Bose–Bose mixture on the two-leg ladder at filling 1/2 + 1/2

Each site of the infinite two-leg ladder holds any number of bosons a and b, with n = n_a + n_b. A site has 2 leg bonds and 1 rung bond.
H = −Σ_leg K_ij − 2 Σ_rung K_ij + Σ u_i, with K_ij = a_i†a_j + b_i†b_j + h.c. and u = 20n_a(n_a − 1) + 20n_b(n_b − 1) + 80n_a n_b.
Bound e, the lowest energy per site at mean density ⟨n_a⟩ = 1/2 and ⟨n_b⟩ = 1/2.

Bounds and percentage ranges are rounded outwards (lower ends down, upper ends up). Gaps and other percentages come from the printed numbers.

Anderson's bound writes H as a sum of overlapping cluster Hamiltonians h, each at least its lowest level. A chemical potential handles the density: replacing u by v = u − 2.5n shifts e by −2.5. Each h conserves N = Σ n, so small N can be diagonalized (levels at or near the minimum are rounded down, to certified floors). For the tail of large N, h is bounded by a sum of one-site floors, since ±K_ij ≤ n_i + n_j, and minimizing over the composition gives u ≥ 20n² − 20n.
A leg bond has h = −K₁₂ + ¼(v₁ + v₂). On |a, b⟩, |ab, 0⟩ (symmetrized) it is [−5/4, −2; −2, 75/4]. For N = 0…2 the lowest levels, with their (N_a, N_b), are 0, −1.625 (1, 0), −1.6352 (2, 0). For whole n the floor is 5n² − 6.625n ≥ 8n − 9.625 on each end, so h ≥ 8N − 19.25, which is at least 4.75 from N = 3 on.
A rung bond has 2 times the h of a leg bond.
So e ≥ 2.5 − 1.6352 + 1/2 × (−3.2704) ≥ −0.771.

For the star of bonds around a site, let h be 0.85u − 15.81n at the centre, plus the mean of 0.04u − 0.01n − K over its 2 leg neighbours, plus 0.11u − 1.53n − K for its rung neighbour. For N = 0…8 the lowest levels, with their (N_a, N_b), are 0, −15.911 (1, 0), −17.585 (2, 0), −17.687 (3, 0), −17.6997 (4, 0), −17.049 (5, 0), −16.236 (6, 0), −14.839 (7, 0), −13.22 (8, 0). For whole n the floor is 17n² − 34.81n ≥ 2n − 19.81 on the centre, 0.4n² − 0.905n ≥ 2n − 5.22 on each of 2 tips and 2.2n² − 4.73n ≥ 2n − 4.66 on one tip, so h ≥ 2N − 34.91, which is at least −16.91 from N = 9 on. The stars add up to H with u replaced by u − 17.35n, so e ≥ 17.35 − 17.6997 ≥ −0.350.

Trial states bound e from above. The best Gutzwiller product of one-site states that was found without phase separation has n = 1. On-site energy 0 and hopping 0 give e ≤ 0.000. Products of clusters of 2 sites, holding all the rung bonds, give −0.198. A pair gas starts from n = 1 everywhere, each boson in the same superposition, with energy 0. Exciting a bond to the normalized first-order correction to its two sites costs Δ = 48, with matrix element τ = 0.6√10 and 1.2√10 on leg and rung bonds. Let ψ be the square root of a distribution that excites disjoint bonds with weight y² each, y = 0.039 and 0.078. As ψ ≥ 0 and no off-diagonal element of H is positive, other hops can be dropped, and a bond that is excited with probability w adds at most w(Δ − 2τ/y). The monomer–dimer recursion gives w ≥ 0.001495 and 0.006011. With 1 and 1/2 bonds per site that adds at most −0.221, so e ≤ −0.221. Matrix-product states of bond dimension 2, 4, 8 and 12 give −0.100, −0.212, −0.226 and −0.240. Separating the species, each at density 1, in a matrix-product state, gives 1/2 × (−0.304) + 1/2 × (−0.304), or e ≤ −0.304.

In the table, a cluster's bonds first have equal weights within a class, each with its share of its ends. Then each u, n_a, n_b and bond gets its own weight. The chemical potential is optimized for every entry. Sectors up to the listed N (lower for a row's smaller clusters) are certified one by one, on symmetric states, which hold the lowest level by Perron–Frobenius. Gaps from the reweighted bounds to −0.304 are relative to T = 0.616, the size of the hopping energy in the phase-separated state.
clusters | sites | N ≤ | states in the largest sector | e ≥ (equal) | e ≥ (reweighted) | gap | seconds
bonds | 2, 2 | 18 | 50 | −0.771 | −0.771 | 76% | 1
pairs of adjacent bonds of one class + rung bonds | 3, 2 | 6 | 52 | −0.652 | −0.608 | 49% | 0.3
stars | 4 | 8 | 653 | −0.431 | −0.350 | 7.5% | 2
4-rings | 4 | 8 | 313 | −0.410 | −0.410 | 17% | 0.4

Once averaged over the lattice's symmetries, a state has the same ⟨n⟩, ⟨u⟩ and ⟨K⟩ throughout each class, and reweighting exploits that. The optimum of the equally weighted stars has these uncertified averages:
part | averages | its best share of the class's u or K
α: 1 site of degree 3 | ⟨n⟩ = 1.00, ⟨u⟩ = 0.61 | 0.85
β: 2 sites of degree 1 | ⟨n⟩ = 1.00, ⟨u⟩ = 0.16 | 0.04
γ: 1 site of degree 1 | ⟨n⟩ = 1.00, ⟨u⟩ = 0.38 | 0.11
2 leg bonds α–β | ⟨K⟩ = 0.34 | 1.00
1 rung bond α–γ | ⟨K⟩ = 0.53 | 1.00
After reweighting, ⟨u⟩ = 0.40 on sites, ⟨K⟩ = 0.30 on leg bonds and ⟨K⟩ = 0.45 on rung bonds. Leaving the weights of n or of u unoptimized gives −0.394 or −0.431. With all weights free, also making equivalent sites agree on every P(n) up to n = 4 adds nothing visible. At the reweighted optimum (−0.350) the 4-site cluster has N = 4. Thus −0.350 ≤ e ≤ −0.304, and the Gutzwiller bound is too high by 49% to 57% of T.

With the hopping scaled by s, using reweighted stars (the Gutzwiller bound stays at 0):
s | e ≥
1/4 | −0.020
1/2 | −0.081
3/4 | −0.190
5/4 | −0.567
3/2 | −0.844
2 | −1.585
As e is concave in s, the true hopping energy at s = 1 is at least (−0.567 + 0.304)/0.25 = −1.052 and at most (−0.304 + 0.19)/0.25 = −0.456.